Cutting a 12-site piece of the triangular lattice into fragments: lower bounds in the Hubbard model

The sites, with one orbital each, lie on a triangular grid:

           1
 2   3   4   5   6   7
   8   9      10      11
    12

The 17 nearest-neighbour bonds are 2–3–4–5–6–7, 8–9, 1–4, 1–5, 2–8, 3–8, 3–9, 4–9, 5–10, 6–10, 7–11, 8–12 and 9–12. The Hamiltonian is H = −t Σ hᵢⱼ + U Σ nᵢ↑nᵢ↓, where hᵢⱼ = Σσ (c†ᵢσ cⱼσ + h.c.) hops along a bond. Here t = −1 and U = 6, so energies are in units of |t|.

We bound E₀, the lowest energy of this finite lattice model with 12 electrons, using interacting pieces of at most five sites.

Bounds are rounded outwards (lower ones down, upper ones up), unless marked “about”. Gaps and percentages come from the printed numbers.

From above, the best determinant found, which breaks spin symmetry with |n↑ − n↓| up to 0.94, gives −4.097 and a Lanczos vector of spin 0 over 853,776 determinants gives E₀ ≤ −5.755, with a hopping energy of −11.1. For a lower bound, put xᵢ = nᵢ − 1 and qᵢ = xᵢ²/2. Since Σxᵢ = 0, the on-site terms equal 6Σqᵢ, and any multiple μΣxᵢ can be subtracted. If H is cut into pieces, E₀ is at least the sum of their lowest eigenvalues, each taken over all electron numbers N and spins S (Anderson's bound).

Start with the bonds. Each term is shared equally among those of the 17 pieces that contain it. Here μ = 0. Like pieces share a row.

piece | how many | N, S | energy ≥
h₁₄ + 3q₁ + (3/2)q₄ | 7 | 2, 0 | −1.1697
h₃₄ + (3/2)(q₃ + q₄) | 6 | 2, 0 | −1.3861
h₅₆ + (3/2)q₅ + 2q₆ | 1 | 2, 0 | −1.3081
h₆₇ + 2q₆ + 3q₇ | 2 | 2, 0 | −1.1085
h₇,₁₁ + 3q₇ + 6q₁₁ | 1 | 2, 0 | −0.7604

So E₀ ≥ −7×1.1697 − 6×1.3861 − 1.3081 − 2×1.1085 − 0.7604 = −20.7900. The pieces' ground states disagree: ⟨q₇⟩ is 0.063 in {7, 11} but 0.117 in {6, 7} (the symmetry-averaged trial state has 0.060). Moving a little of a term to the piece where it contributes the higher energy raises the sum.

The next table tunes the shares, then adds a free-electron piece that spans the whole graph (its minimum is −Σ|one-electron levels|), and then lets overlapping pieces trade terms Sᵢ·Sⱼ, xᵢxⱼ and longer hops that cancel in the sum. Each entry has its own tuned μ. A piece that lies inside a larger one is dropped.

pieces | how many | sites in each | equal | tuned | free piece | trades | gap/hopping energy | seconds
bonds | 17 | 2 | −20.79 | −20.49 | −13.52 | −13.52 | 70% | 1.5
stars (a site and its neighbours) | 7 | 3–5 | −7.22 | −6.41 | −6.41 | −6.29 | 4.8% | 4.2
connected triples | 26 | 3 | −12.07 | −7.84 | −7.81 | −7.68 | 17% | 4.7
connected sets of four | 37 | 4 | −11.33 | −7.04 | −7.04 | −6.78 | 9.2% | 13

For the stars, the three steps remove 55%, 0% and 8% of the equal shares' gap. Without the free piece, the tuned bonds do worse than simply dropping U, which gives about −17.15.

Here is a whole certificate on the stars, with the shares from the column “tuned” rounded. Here μ = −0.26. Copies are images under the symmetry (2↔12, 3↔9). A piece's slack is its mean in the symmetry-averaged trial state less its bound.

piece | copies | N, S | energy ≥ | slack
0.73h₁₄ + 0.31h₁₅ + 0.54(h₃₄ + h₄₉) + 0.14h₃₉ + 0.57h₄₅ + 3q₁ + 0.95(q₃ + q₉) + 4.86q₄ + 0.88q₅ + 0.15x₁ − 0.09(x₃ + x₉) + 0.08x₄ + 0.1x₅ | 1 | 5, 1/2 | −1.078 | 0.210
0.27h₁₄ + 0.69h₁₅ + 0.43h₄₅ + 0.6h₅₆ + 0.74h₅,₁₀ + 0.41h₆,₁₀ + 3q₁ + 5.14q₅ + 1.74q₆ + 3.42q₁₀ + 0.11x₁ + 0.1x₄ + 0.07x₅ + 0.21x₆ + 0.18x₁₀ | 1 | 5, 1/2 | −1.102 | 0.112
0.59h₂₃ + 0.33h₂₈ + 0.34h₃₄ + 0.36h₃₈ + 0.29h₃₉ + 0.12h₄₉ + 0.17h₈₉ + 2.78q₂ + 3.55q₃ + 0.57q₄ + 0.77q₈ + 0.53q₉ + 0.21x₂ + 0.2x₃ + 0.04x₄ + 0.14x₈ + 0.09x₉ | 2 | 5, 1/2 | −0.779 | 0.077
0.41(h₂₃ + h₉,₁₂) + 0.67(h₂₈ + h₈,₁₂) + 0.47(h₃₈ + h₈₉) + 0.28h₃₉ + 3.22(q₂ + q₁₂) + 0.97(q₃ + q₉) + 4.46q₈ + 0.05(x₂ + x₁₂) + 0.06(x₃ + x₉) − 0.02x₈ | 1 | 5, 1/2 | −1.188 | 0.067
0.4h₅₆ + 0.26h₅,₁₀ + 0.38h₆₇ + 0.59h₆,₁₀ − 0.02q₅ + 4.46q₆ + 0.61q₇ + 2.58q₁₀ + 0.09x₅ + 0.07x₆ − 0.11x₇ + 0.08x₁₀ | 1 | 3, 1/2 | −0.627 | 0.080
0.62h₆₇ + h₇,₁₁ − 0.2q₆ + 5.39q₇ + 6q₁₁ − 0.02x₆ + 0.37x₇ + 0.26x₁₁ | 1 | 4, 0 | −0.873 | 0.047

So E₀ ≥ −1.078 − 1.102 − 2×0.779 − 1.188 − 0.627 − 0.873 = −6.426. The slacks of all copies add up to 0.670, which is this certificate's gap up to rounding, and 31% of that lies in the piece on {1, 3, 4, 5, 9}. The best entry in the table of all the cuts gives −6.29 ≤ E₀ ≤ −5.755.